A ground-state bootstrap for the XXZ chain in a transverse field

Each site n ∈ ℤ has a spin ½, with Pauli matrices Xₙ, Yₙ, Zₙ, and

H = Σₙ [YₙYₙ₊₁ + ZₙZₙ₊₁ + 0.25 XₙXₙ₊₁ − 0.5 Zₙ].

Without a trial state, bound ⟨YₙYₙ₊₂⟩ and the energy per site, e, in every translation-invariant ground state.

Bounds are rounded outwards (lower ones down, upper ones up). Widths and percentages come from the printed bounds.

A ground state is stationary and no local operator A can lower its energy, so ⟨[H, A]⟩ = 0 and ⟨A†[H, A]⟩ ≥ 0. Here

[H, Xₙ] = 2i(−0.5Yₙ − Yₙ₋₁Zₙ + Zₙ₋₁Yₙ + YₙZₙ₊₁ − ZₙYₙ₊₁),
[H, Yₙ] = 2i(0.5Xₙ + 0.25Xₙ₋₁Zₙ − Zₙ₋₁Xₙ − XₙZₙ₊₁ + 0.25ZₙXₙ₊₁),
[H, Zₙ] = 2i(−0.25Xₙ₋₁Yₙ + Yₙ₋₁Xₙ + XₙYₙ₊₁ − 0.25YₙXₙ₊₁).

A semidefinite program over locally translation-invariant density matrices on three spins gives only ⟨YₙYₙ₊₂⟩ ≥ −1. Each line adds one equation, or the real part of one inequality, rescaled and with its strings translated to the origin. It was picked for its gain and brevity, from up to 12 violated ones tried at that step. Its value at the previous optimum and the program's new bound follow. Any last steps that gained almost nothing are left out.
- A = X₁X₂ + Z₁Z₂: ⟨2Z₁ − X₁X₂ − 8Y₁Y₂ − 4Z₁Z₂ + 8Y₁Y₃⟩ ≥ 0 (was −8.00), and now ⟨YₙYₙ₊₂⟩ ≥ −0.590.
- A = 2Y₁ + 2iX₁Z₂ − iZ₁X₂: ⟨17Z₁ − 17X₁X₂ − 8Y₁Y₂ − 38Z₁Z₂ − 2X₁X₃ + 16Y₁Y₃ − 16Z₁Z₃⟩ ≥ 18 (was 10.24), and now ⟨YₙYₙ₊₂⟩ ≥ −0.559.
- A = X₁X₂ + 2Z₁Z₂: ⟨Z₁ − 2X₁X₂ − 10Y₁Y₂ − 2Z₁Z₂ + 8Y₁Y₃⟩ ≥ 0 (was −0.37), and now ⟨YₙYₙ₊₂⟩ ≥ −0.543.
- A = Y₁X₂: ⟨3Z₁ − 2X₁X₂ + 2Y₁Y₂ − X₁Z₂X₃ − 4Y₁Y₂Z₃ + 4Y₁Z₂Y₃ + 4Z₁X₂X₃⟩ = 0 (was 0.77), and now ⟨YₙYₙ₊₂⟩ ≥ −0.539.

Starting afresh from ⟨YₙYₙ₊₂⟩ ≤ 1:
- A = X₁X₂ − Z₁Z₂: ⟨2Z₁ − X₁X₂ − 8Y₁Y₂ − 4Z₁Z₂ − 8Y₁Y₃⟩ ≥ 0 (was −8.00), and still ⟨YₙYₙ₊₂⟩ ≤ 1.
- A = Y₁ − 2Y₂ + iX₁Z₂: ⟨8Z₁ − 14X₁X₂ + 5Y₁Y₂ − 26Z₁Z₂ − 2X₁X₃ − 4Z₁Z₃⟩ ≥ 6 (was −4.98), and now ⟨YₙYₙ₊₂⟩ ≤ 0.951.
- A = X₁Y₂: ⟨3Z₁ − 2X₁X₂ + 2Y₁Y₂ + 4X₁X₂Z₃ − X₁Z₂X₃ + 4Y₁Z₂Y₃ − 4Z₁Y₂Y₃⟩ = 0 (was −2.75), and now ⟨YₙYₙ₊₂⟩ ≤ 0.932.

Starting afresh from e ≤ 1.644:
- A = X₁X₂ + iX₁Y₂ + 2iY₁X₂: ⟨32Z₁ + 3X₁X₂ − 22Y₁Y₂ − 30Z₁Z₂ − 16Z₁Z₃ + 4Y₁Y₂Z₃ + 8Z₁Y₂Y₃ + 12Z₁Z₂Z₃⟩ ≥ 6 (was −92.94), and now e ≤ 0.587.
- A = Z₁ − iX₁Y₂: ⟨2Z₁ − 2X₁X₂ − 8Y₁Y₂ − 3Z₁Z₂ − 4Y₁Y₃⟩ ≥ 4 (was −7.90), and now e ≤ 0.026.
- A = Y₁ + iX₁Z₂ − iZ₁X₂: ⟨5Z₁ − 7X₁X₂ − 3Y₁Y₂ − 13Z₁Z₂ − X₁X₃ + 8Y₁Y₃ − 4Z₁Z₃⟩ ≥ 5 (was −9.07), and now e ≤ −0.402.

The state may be averaged over complex conjugation and over the Pauli strings that commute with H, which settles many equations. With the remaining ones that fit the window (for single strings A within it), and the inequalities of all A on k adjacent spins, the bounds are as follows. Widths are those of e, relative to the estimate |e| ≈ 1.39457 from the trial state below.

spins | k | equations | ⟨YₙYₙ₊₂⟩ | e | width / |e| | time
3 | 2 | 2 | −0.450 to 0.894 | −1.562 to −0.809 | 54% | 0.08 s
4 | 3 | 10 | −0.054 to 0.625 | −1.546 to −1.109 | 31% | 0.3 s
5 | 3 | 44 | 0.051 to 0.560 | −1.453 to −1.160 | 21% | 0.7 s
6 | 3 | 184 | 0.092 to 0.521 | −1.453 to −1.195 | 19% | 6 s

A matrix-product state of bond dimension 32 has ⟨YₙYₙ₊₂⟩ = 0.3978 and proves e ≤ −1.39457. On six spins:

conditions | ⟨YₙYₙ₊₂⟩
equations only | −0.687 to 0.718
equations, k = 1 | −0.676 to 0.718
equations, k = 2 | −0.138 to 0.695
equations, k = 3 | 0.092 to 0.521
e ≤ −1.39457 only | 0.091 to 0.718
equations, k = 3, e ≤ −1.39457 | 0.268 to 0.518

The interval from commutators, of width 0.429, is 1.5 times narrower than the one from the trial energy, of width 0.627. On six spins positivity alone gives e ≥ −1.453, and commutators add nothing to these digits. Without a trial state, the best bounds are 0.092 ≤ ⟨YₙYₙ₊₂⟩ ≤ 0.521 and −1.453 ≤ e ≤ −1.195. They come from the first table's row for six spins. The programs' certificates are not printed.